Relaxation rate of a birth–death process with saturable gain

A count n = 0, 1, 2, … rises by one at rate b(n) = 3(n + 1)/(n + 6) (saturable gain) and falls by one at rate d(n) = 0.25n (decay). Bound the generator's gap Δ, with no cut-off on n.

Bounds are rounded outwards (lower ones down, upper ones up), and the constant B in Hardy's inequality is rounded up. Percentages come from the printed bounds.

For any observable f, the differences f(n+1) − f(n) decay under a tridiagonal matrix whose row n is −d(n), a(n) = b(n) + d(n+1), −b(n+1). Constants drop out, so its lowest level is Δ. A positive trial vector with successive ratios v(n) gives Chen's Barta-type bound Δ ≥ inf κ(n), κ = a(n) − d(n)/v(n−1) − b(n+1)v(n).
With v = 1, κ = (n² + 13n − 18)/[4(n + 6)(n + 7)], and runs −3/28, −1/56, 1/24, 1/12, 5/44, 3/22, …. Its least value is at n = 0, and gives no bound.

From π(n+1)/π(n) = b(n)/d(n+1), the equilibrium π runs 0.013, 0.026, 0.044, 0.066, 0.088, 0.106, 0.115, 0.115, 0.106, 0.091, 0.073, 0.055, 0.039, 0.026, 0.016, 0.0098, 0.0056, 0.0030, …, with median 7. Hardy's inequality gives Δ ≥ 1/(4B), where B is the largest product of a tail's probability and the resistance Σ1/(πb) between it and the median. From the unrounded π, the largest on each side are 0.14856 × 29.675 for n ≤ 3 and 0.22972 × 15.058 for n ≥ 10. So Δ ≥ 1/(4 × 4.41) ≥ 0.0566.

To force κ ≥ x, take p(n) = b(n+1)v(n) from the pivots p(n) = a(n) − x − b(n)d(n)/p(n−1):
n | b | d | a | p at x = 0.142, rounded down | at 0.144, up
0 | 0.5 | 0 | 0.75 | 0.608 | 0.606
1 | 6/7 | 0.25 | 19/14 | 0.8626 | 0.8596
2 | 1.125 | 0.5 | 1.875 | 1.08 | 1.077
3 | 4/3 | 0.75 | 7/3 | 1.265 | 1.261
4 | 1.5 | 1 | 2.75 | 1.422 | 1.417
5 | 18/11 | 1.25 | 69/22 | 1.555 | 1.549
6 | 1.75 | 1.5 | 3.5 | 1.669 | 1.662
7 | 24/13 | 1.75 | 50/13 | 1.768 | 1.759
8 | 27/14 | 2 | 117/28 | 1.854 | 1.842
9 | 2 | 2.25 | 4.5 | 1.93 | 1.914
10 | 2.0625 | 2.5 | 4.8125 | 1.998 | 1.975
11 | 36/17 | 2.75 | 87/17 | 2.06 | 2.026
12 | 13/6 | 3 | 65/12 | 2.119 | 2.065
13 | 42/19 | 3.25 | 217/38 | 2.178 | 2.088
14 | 2.25 | 3.5 | 6 | 2.242 | 2.085
15 | 16/7 | 3.75 | 44/7 | 2.32 | 2.031
16 | 51/22 | 4 | 289/44 | – | 1.859
17 | 54/23 | 4.25 | 315/46 | – | 1.337
18 | 2.375 | 4.5 | 7.125 | – | −1.012
As p(15) ≥ b(16), continue with v = 1. Then κ(16 + j) − 0.142 ≥ (27j² + 1215j + 9912)/[250(j + 22)(j + 23)] ≥ 0, so Δ ≥ 0.142. The pivot −1.012 shows that a finite block has a level at or below 0.144, so Δ ≤ 0.144.

The same two tests, with x optimized:
pivots kept | tail v | Δ ≥ | Δ ≤ | width over the best upper bound | seconds
4 | 1 | 0.0460 | 0.323 | 194% | 0.08
8 | 1 | 0.118 | 0.207 | 62% | 0.07
12 | 1 | 0.1390 | 0.162 | 16% | 0.06
15 | 1 | 0.14228 | 0.1483 | 4.2% | 0.09
19 | 1 | 0.142917 | 0.14350 | 0.41% | 0.1
23 | 1 | 0.142955 | 0.142983 | 0.020% | 0.1
27 | 1 | 0.142956 | 0.142958 | 0.0014% | 0.08

So 0.142956 ≤ Δ ≤ 0.142958, a width of 0.0014% of the upper bound. Hardy reaches 40% of that bound. The test function n has ⟨b⟩/Var n ≈ 1.766/11.55, about 1.07 times that bound (uncertified).